Delsarte–Yudin and Cohn–Woo three-point bounds for 22 particles on the sphere S³ with the Riesz repulsion 1/√r

N = 22 classical particles lie on the unit sphere in ℝ⁴, and r is the chord between two. The energy E sums 1/√r over all 231 pairs, and E₀ is its minimum.

Bounds are rounded outwards (lower ones down, upper ones up). The percentages that pairs and triples leave or close come from the printed bounds.

With t = x·y = 1 − r²/2, a pair has f(t) = 1/(2 − 2t)^(1/4). The zonal polynomials of S³ are P₁ = t, P₂ = (4t² − 1)/3, P₃ = 2t³ − t, P₄ = (16t⁴ − 12t² + 1)/5, P₅ = (16t⁵ − 16t³ + 3t)/3, P₆ = (64t⁶ − 80t⁴ + 24t² − 1)/7, … By the addition theorem, each structure factor S_k = 1 + (1/11) Σ_pairs P_k(t) is a sum of squares. For h = Σ c_k P_k,
E = 242 c₀ − 11 h(1) + Σ_pairs (f − h) + 11 Σ_(k≥1) c_k S_k,
so E₀ ≥ 242 c₀ − 11 h(1) if h ≤ f and c₁, c₂, … ≥ 0.

Where should h touch f? The uniform moments are ⟨t^j⟩ = 0, 1/4, 0, 1/8, 0, 5/64, … If S₁ to S_m vanished, a particle's 21 partners would have Σ t^j = 22⟨t^j⟩ − 1 = −1, 9/2, −1, 7/4, −1, 23/32, … up to j = m. Rule m, the Gauss or Radau quadrature for these sums, puts w partners at each root t of a polynomial. As f's derivatives are nonnegative, its Hermite interpolant there is an h ≤ f. Each has c_k ≥ 0, and proves E₀ ≥ 11 Σ w f. The last column is the rule's own 1 + Σ w P_(m+1)(t), which no real configuration can make negative. All entries are calculated from the unrounded t and w.
m | polynomial | t (w) | f(t) | lower bound | S_(m+1)
1 | 21t + 1 | −1/21 (21) | 0.8312 | 192.00 | −5.9
2 | (t + 1)(40t − 7) | −1 (3.98), 7/40 (17.02) | 0.7071, 0.8823 | 196.14 | −5.8
3 | 34t² + 6t − 7 | −0.550 (9.58), 0.374 (11.42) | 0.7536, 0.9454 | 198.174 | −2.1
4 | (t + 1)(42t² − 2t − 7) | −1 (1.19), −0.385 (10.25), 0.433 (9.56) | 0.7071, 0.7751, 0.9689 | 198.545 | −0.70
5 | 8t³ + 6t² − 2t − 1 | −0.872 (2.23), −0.322 (9.65), 0.445 (9.12) | 0.7189, 0.7842, 0.9741 | 198.5920 | 3.1
At m = 6, the rule has a root outside (−1, 1). Rule 5 has S₇ = 2.8, S₈ = −1.2, S₉ = 0.55, S₁₀ = 1.3, S₁₁ = 1.0. Imposing S_k ≥ 0 up to k = 20 gives 198.5984.

For an explicit h of degree 5, round the nodes to −0.85, −0.85, −0.3, −0.3, 0.45, 0.45 (doubled where h is tangent). Calculated unrounded and shown to 6 decimals, f's divided differences are
order 0: 0.721024, 0.721024, 0.787511, 0.787511, 0.976454, 0.976454
order 1: 0.097436, 0.120886, 0.151444, 0.251924, 0.443843
order 2: 0.042637, 0.055561, 0.133973, 0.255892
order 3: 0.023498, 0.060317, 0.162558
order 4: 0.028323, 0.078647
order 5: 0.038711
h = 0.721024 + 0.097436(t + 0.85) + 0.042637(t + 0.85)² + 0.023498(t + 0.85)²(t + 0.3) + 0.028323(t + 0.85)²(t + 0.3)² + 0.038711(t + 0.85)²(t + 0.3)²(t − 0.45)
= 0.840451 + 0.207791t + 0.132315t² + 0.119512t³ + 0.099939t⁴ + 0.038711t⁵
= 0.886022 + 0.279644 P₁ + 0.155452 P₂ + 0.079112 P₃ + 0.031231 P₄ + 0.007258 P₅.
Here f − h = (t + 0.85)²(t + 0.3)²(t − 0.45)² f⁽⁶⁾(ξ)/720 ≥ 0, h(1) = 1.438719 and E₀ ≥ 198.591.

Could real particles follow rule 5? Call its shells A, B, C. The polynomials ℓ_a = Σ ℓ_ak P_k that are 1 on shell a and 0 on the others are 0.1473 − 0.1689 P₁ + 1.0354 P₂, 0.3268 − 1.014 P₁ − 1.778 P₂, 0.5259 + 1.1828 P₁ + 0.7426 P₂. Sums of their products would be uniform averages, so a pair in shell c, at t, would carry 22 Σ ℓ_ak ℓ_bk P_k(t)/n_k − ℓ_a(1)δ_bc − ℓ_b(1)δ_ac triangles with the other sides a and b, where n_k = 1, 4, 9 counts harmonics. The table uses the unrounded t and ℓ, and takes each triangle on one of its sides.
ab on c | Gram determinant | count
AA on A | −2.61 | 0.098
AB on A | −1.116 | −0.363
AC on A | −0.043 | 1.492
BB on A | −0.15 | 2.681
BC on A | 0.188 | 7.336
CC on A | −0.501 | 0.29
BB on B | 0.621 | 3.952
BC on B | 0.687 | 4.084
CC on B | 0.373 | 3.342
CC on C | 0.583 | 4.509
The count is negative for AB on A. The count is positive, although a negative determinant forbids the triangle, for AA on A, AC on A, BB on A and CC on A.

For three distinct particles x, y, z let u = x·y, v = x·z, p = y·z − uv and q = (1 − u²)(1 − v²). The zonal polynomials of the azimuths about x become Q₀ = 1, Q₁ = p, Q₂ = (3p² − q)/2, Q₃ = (5p³ − 3pq)/2, Q₄ = (35p⁴ − 30p²q + 3q²)/8, Q₅ = (63p⁵ − 70p³q + 15pq²)/8, … Averaged over triples, M_k[i, j] = 20⟨u^i v^j Q_k⟩ + ⟨u^(i+j) (1 − u²)^k⟩ is positive semidefinite, by the same addition theorem, and the Gram determinant requires q ≥ p². A semidefinite program adds this up to total degree D, and interval arithmetic verifies its bound.
D | moments | nearest shells t (w) with w > 0.06, uncertified | lower bound | seconds
10 | 66 | …, −0.92 (0.9), −0.48 (6.2), −0.17 (4.6), 0.45 (8.6), 0.56 (0.2) | 198.6082 | 0.7
12 | 101 | …, −0.51 (4.5), −0.27 (5.1), −0.02 (1.2), 0.41 (4.9), 0.49 (3.9) | 198.6209 | 1.1
14 | 146 | …, −0.36 (5.5), −0.1 (2.3), 0.28 (1.3), 0.46 (7.4), 0.56 (0.3) | 198.6259 | 3.4
16 | 203 | …, −0.46 (6.1), −0.23 (3.1), 0.01 (1.5), 0.39 (3.7), 0.49 (5) | 198.6302 | 20

The best of 1000 numerical descents has, numerically, 3 kinds of site (12 + 8 + 2). Its pairs lie at t = −1 (×11), −0.544 (×12), −0.484 (×48), −0.407 (×6), −1/3 (×12), −0.296 (×24), 0 (×16), 0.296 (×24), 1/3 (×12), 0.407 (×6), 0.484 (×48), 0.544 (×12), where f = 0.7071, 0.7543, 0.7618, 0.7721, 0.7825, 0.7880, 0.8409, 0.9182, 0.9306, 0.9583, 0.9923, 1.024 (at the unrounded t). Its verified energy gives 198.6302 ≤ E₀ ≤ 198.6541. Random positions average 207.740, so the correlation energy (the amount that the upper bound saves) is 9.086. Pairs alone leave 0.61% of the correlation energy. Triples close 17.6% of that at D = 10, 40.4% at D = 12, 49.4% at D = 14 and 57.1% at D = 16, leaving 0.26%.

At D = 12 the gain over pairs (uncertified) falls to 4% without M₁, 46% without M₂, 65% without M₃ and 93% without M₄. It stays above 95% without any one of q ≥ p², M₀ and M₅. These tests don't cover the other constraints. At D = 16, S₁ to S₉ are 0, 0.00041, 0, 0.0029, 0.10, 3.6, 0.94, 0.72, 0.10 in the relaxed optimum (where 0 means under 10⁻⁴) and 0, 0.00027, 0, 0.039, 0, 4.1, 0, 1.3, 0 in the trial. On the trial, the certificate's slack comes from penalized triangles (29%), M₂ (29%), M₄ (19%), M₃ (8%), M₀ (7%) and smaller terms (8%). No pair's slack can exceed the gap, so interval bounds on it show that a ground state has every r ≥ 0.42.